Rotating before bounding: the transverse-field Ising model on a triangle

Each site has a spin ½ with Pauli matrices X, Y, Z, and a string is a product of these. Enclose the lowest eigenvalue E₀ of
  (a) H = Z₁Z₂ − 3Z₁Z₃ + Z₂Z₃ − 2X₁ − 2X₂ − 2X₃
  (b) H = 3Z₁Z₂ + 3Z₁Z₃ + 4Z₂Z₃ − 4X₁ − 4X₂ − 4X₃

Bounds, including intermediate ones, are rounded outwards (lower ones down, upper ones up). Percentages come from the rounded numbers as printed.

(a) A sum Σ aP of mutually anticommuting strings squares to Σ a², so it is at least −√(Σ a²). Splitting the terms into such groups,
  −2X₁ + Z₁Z₂ ≥ −√(4 + 1) = −√5
  −2X₂ + Z₂Z₃ ≥ −√(4 + 1) = −√5
  −2X₃ − 3Z₁Z₃ ≥ −√(4 + 9) = −√13
and E₀ ≥ −2√5 − √13 ≥ −8.0777.

A unitary U = exp(iθG/2) keeps the spectrum but changes this bound, so G and θ can be chosen to improve it. A string P that anticommutes with G becomes U†PU = cP + i·sPG, where c = cos θ and s = sin θ. G = Y₁Z₃ with c = 0.6, s = 0.8 sends
  Z₁Z₂ → 0.6Z₁Z₂ + 0.8X₁Z₂Z₃, −3Z₁Z₃ → −1.8Z₁Z₃ − 2.4X₁, −2X₁ → −1.2X₁ + 1.6Z₁Z₃, −2X₃ → −1.2X₃ − 1.6Y₁Y₃
and gives H′ = 0.6Z₁Z₂ + 0.8X₁Z₂Z₃ − 0.2Z₁Z₃ − 3.6X₁ + Z₂Z₃ − 2X₂ − 1.2X₃ − 1.6Y₁Y₃.

Grouping again,
  −3.6X₁ + 0.6Z₁Z₂ − 1.6Y₁Y₃ ≥ −3.985
  −2X₂ + Z₂Z₃ ≥ −2.237
  −1.2X₃ − 0.2Z₁Z₃ + 0.8X₁Z₂Z₃ ≥ −1.457
so E₀ ≥ −7.679.

For an upper bound, use the original H and take the state (unnormalized, with Z = 1 on ↑):
  3|↑↑↑⟩ + 2|↑↑↓⟩ + 6|↑↓↑⟩ + 2|↑↓↓⟩ + 2|↓↑↑⟩ + 6|↓↑↓⟩ + 2|↓↓↑⟩ + 3|↓↓↓⟩ on sites 1, 2 and 3, with ⟨X₁⟩ = ⟨X₃⟩ = 36/53, ⟨X₂⟩ = 44/53, ⟨Z₁Z₂⟩ = ⟨Z₂Z₃⟩ = −27/53, ⟨Z₁Z₃⟩ = 37/53
This gives ⟨H⟩ = −27/53 − 3·(37/53) − 27/53 − 2·(36/53) − 2·(44/53) − 2·(36/53) = −397/53 ≤ −7.4905.

Hence −7.679 ≤ E₀ ≤ −7.4905, a gap of 2.5% of the trial energy's depth below the spectrum's mean (at 0). Numerically (uncertified) E₀ ≈ −7.4983, so the lower bound has 96% of the slack.

(b) Grouping the terms,
  −4X₁ + 3Z₁Z₂ ≥ −√(16 + 9) = −5
  −4X₂ + 4Z₂Z₃ ≥ −√(16 + 16) = −4√2
  −4X₃ + 3Z₁Z₃ ≥ −√(16 + 9) = −5
and E₀ ≥ −10 − 4√2 ≥ −15.6569.

G = Y₂Z₃ with c = 0.6, s = −0.8 sends
  3Z₁Z₂ → 1.8Z₁Z₂ − 2.4Z₁X₂Z₃, 4Z₂Z₃ → 2.4Z₂Z₃ − 3.2X₂, −4X₂ → −2.4X₂ − 3.2Z₂Z₃, −4X₃ → −2.4X₃ + 3.2Y₂Y₃
and gives H′ = 1.8Z₁Z₂ − 2.4Z₁X₂Z₃ + 3Z₁Z₃ − 0.8Z₂Z₃ − 5.6X₂ − 4X₁ − 2.4X₃ + 3.2Y₂Y₃.

Grouping again,
  −4X₁ + 3Z₁Z₃ ≥ −5
  −5.6X₂ + 1.8Z₁Z₂ + 3.2Y₂Y₃ ≥ −6.697
  −2.4X₃ − 2.4Z₁X₂Z₃ − 0.8Z₂Z₃ ≥ −3.488
so E₀ ≥ −15.185.

For an upper bound, use the original H and take the state:
  3|↑↑↑⟩ + 6|↑↑↓⟩ + 6|↑↓↑⟩ + 5|↑↓↓⟩ + 5|↓↑↑⟩ + 6|↓↑↓⟩ + 6|↓↓↑⟩ + 3|↓↓↓⟩ on sites 1, 2 and 3, with ⟨X₁⟩ = 51/53, ⟨X₂⟩ = ⟨X₃⟩ = 48/53, ⟨Z₁Z₂⟩ = ⟨Z₁Z₃⟩ = −8/53, ⟨Z₂Z₃⟩ = −19/53
This gives ⟨H⟩ = 3·(−8/53) + 3·(−8/53) + 4·(−19/53) − 4·(51/53) − 4·(48/53) − 4·(48/53) = −712/53 ≤ −13.4339.

Hence −15.185 ≤ E₀ ≤ −13.4339, a gap of 13% of the trial energy's depth below the spectrum's mean (at 0). Numerically E₀ ≈ −13.4412, so the lower bound has over 99% of the slack.